Band minimum with Rashba spin–orbit coupling and a Zeeman term, in a rectangular lattice with plane group pg

A spin-½ particle in the infinite plane has H = p² + 0.5 p₁σy − 0.5 p₂σx + 0.1 σz + V, where p₁ and p₂ are the components of −i∇ along ∇x and across it (on the side of ∇y), and

V = −0.5 C₁ + 0.8 C₂ + 0.4 C₃
C₁ = cos x
C₂ = sin x cos y
C₃ = cos x sin 2y

The coordinates are the phases bᵢ·r of the cell's reciprocal basis, so ∇² = ∂x² + 0.5∂y², with energies in units of ħ²b₁²/2m. Reciprocal vectors G = (h, j) have integer entries, and |G|² = h² + 0.5j². Bound its least energy E₁ over all Bloch vectors. Γ is the point k = 0.

Bounds are rounded outwards (lower ones down, upper ones up), and squared distances are rounded up. Percentages come from the printed numbers.

Term by term V ≥ −(0.5×1 + 0.8×1 + 0.4×1) = −1.7, and subdividing the cell proves V ≥ v = −1.1. First bound E₀, the least energy of p² + V, whose eigenfunction is positive and so fully symmetric.

function | t = p² | mean square
f₁ = 1 | 0 | 1
f₂ = cos x | 1 | 1/2
f₃ = sin x cos y | 1.5 | 1/4
f₄ = sin 2y | 2 | 1/2
f₅ = cos x sin 2y | 3 | 1/4
f₆ = cos 2x | 4 | 1/2
f₇ = sin 2x cos y | 4.5 | 1/4
f₈ = cos 2x sin 2y | 6 | 1/4

C₁f₁ = f₂
C₂f₁ = f₃
C₃f₁ = f₅
Vf₁ = −0.5 f₂ + 0.8 f₃ + 0.4 f₅
C₁f₂ = (1/2) f₁ + (1/2) f₆
C₂f₂ = (1/2) f₇
C₃f₂ = (1/2) f₄ + (1/2) f₈
Vf₂ = −0.25 f₁ + 0.2 f₄ − 0.25 f₆ + 0.4 f₇ + 0.2 f₈

Orthogonal to f₁ and f₂, p² + V ≥ t + v ≥ 1.5 − 1.1 = 0.4. So E = −0.335 is a lower bound if the Schur complement of p² + V − E on f₁ and f₂ is nonnegative. Each other function lowers that by at most the product of its couplings over t + v − E, which leaves [[a, b], [b, c]], with
a = 0.335 − 0.16/0.735 − 0.04/2.235 ≥ 0.0994
c = 0.6675 − 0.02/1.235 − 0.03125/3.235 − 0.04/3.735 − 0.01/5.235 ≥ 0.629
b = −0.25
As a > 0 and ac ≥ b², E₀ ≥ −0.335. From above, f₁ + u f₂ has energy (−0.5 u + 0.5 u²)/(1 + 0.5 u²), and u = 0.45 gives E₀ ≤ −0.112. More functions give −0.2193 ≤ E₀ ≤ −0.2192.

Without V the least energy is min [p² − √(0.25 p² + 0.01)] = −0.1025, so E₁ ≥ −1.203. Multiplying the minimizing spinor plane wave by that eigenfunction gives E₁ ≤ E₀ − 0.1025 ≤ −0.321. Completing squares, H = (p₁ + 0.25σy)² + (p₂ − 0.25σx)² − 0.125 + 0.1σz + V. A gauge field, even a matrix one, can't bring the kinetic energy below that of the spinor's modulus, so this diamagnetic inequality gives E₁ ≥ E₀ − 0.125 − 0.1 ≥ −0.445. Or give a share s of p² to the spin terms and the rest to V, and add the two parts' least energies. These rows include the best of s = 0.1, 0.2, …, 0.9:

s | spin part ≥ | lattice part ≥ | E₁ ≥
0.2 | −0.321 | −0.262 | −0.583
0.4 | −0.173 | −0.322 | −0.495
0.6 | −0.129 | −0.412 | −0.541

V's symmetries, with the spin turned to match and time reversed for each reflection, leave 1/2 of the zone, a quadrilateral with corners X = (1/2, 0), X′ = (−1/2, 0), S = (1/2, 1/2) and S′ = (−1/2, 1/2). Keep 130 spinor waves, and use H ≥ p² − 0.5 |p| − 1.2 on the rest, with |p| ≥ |G| − max |k|, in a Schur complement at energy 0.4, to get a lower matrix. Cut the domain into cells, and let μ be the lower matrix's least eigenvalue at k, which is at most the lowest band there. For any point c, μ − |k − c|² is concave in k, so its least value at the corners bounds the whole cell. With rounded entries, eight triangles give E₁ ≥ −0.416:

corners | μ there | c | squared distance to c | least difference
(−1/4, 1/8), X′, S′ | −0.347, −0.335, −0.297 | (−0.38, 0.17) | 0.018, 0.029, 0.069 | −0.366
(0, 0), X′, (0, 1/4) | −0.351, −0.335, −0.351 | (−0.23, 0.12) | 0.061, 0.081, 0.062 | −0.416
(0, 1/4), (−1/4, 1/8), S′ | −0.351, −0.347, −0.297 | (−0.2, 0.35) | 0.045, 0.028, 0.102 | −0.399
(0, 1/4), (0, 1/2), S′ | −0.351, −0.326, −0.297 | (−0.2, 0.35) | 0.045, 0.052, 0.102 | −0.399
(0, 1/4), S, (0, 1/2) | −0.351, −0.297, −0.326 | (0.2, 0.35) | 0.045, 0.102, 0.052 | −0.399
(1/4, 1/8), S, (0, 1/4) | −0.347, −0.297, −0.351 | (0.2, 0.35) | 0.028, 0.102, 0.045 | −0.399
X, (0, 0), (0, 1/4) | −0.335, −0.351, −0.351 | (0.23, 0.12) | 0.081, 0.061, 0.062 | −0.416
X, S, (1/4, 1/8) | −0.335, −0.297, −0.347 | (0.38, 0.17) | 0.029, 0.069, 0.018 | −0.366

Ritz's value at about (0.004, 0.156), found by the bisection below, gives E₁ ≤ −0.351338. The slack is the distance to the best upper bound, as a share of E₀ − E₁ ≈ 0.132. Now bisect the worst cell repeatedly, each half keeping its parent's bound if that is better. Here the corner values and distances aren't rounded.

method | E₁ ≥ | slack | time
diamagnetic | −0.445 | 71% | –
sharing, s = 0.4 | −0.495 | 109% | –
two triangles | −0.600 | 188% | 21 ms
eight triangles | −0.413 | 47% | 0.1 s
30 triangles | −0.3602 | 6.7% | 0.8 s
120 triangles | −0.35199 | 0.49% | 3.8 s
500 triangles | −0.351340 | 0.0015% | 15 s

So −0.351340 ≤ E₁ ≤ −0.351338. At Γ the band is at least −0.35072, so the minimum isn't there. The spin terms gain between 1.28 and 1.29 times what they do without V. At other couplings:

spin–orbit terms times | E₀ − E₁ | without V | a near-best k
0.5 | [0.107, 0.108] | 0.100 | (0, 0)
1 | [0.132, 0.133] | 0.103 | (0.004, 0.16)
1.5 | [0.223, 0.224] | 0.158 | (−0.50, 0.31)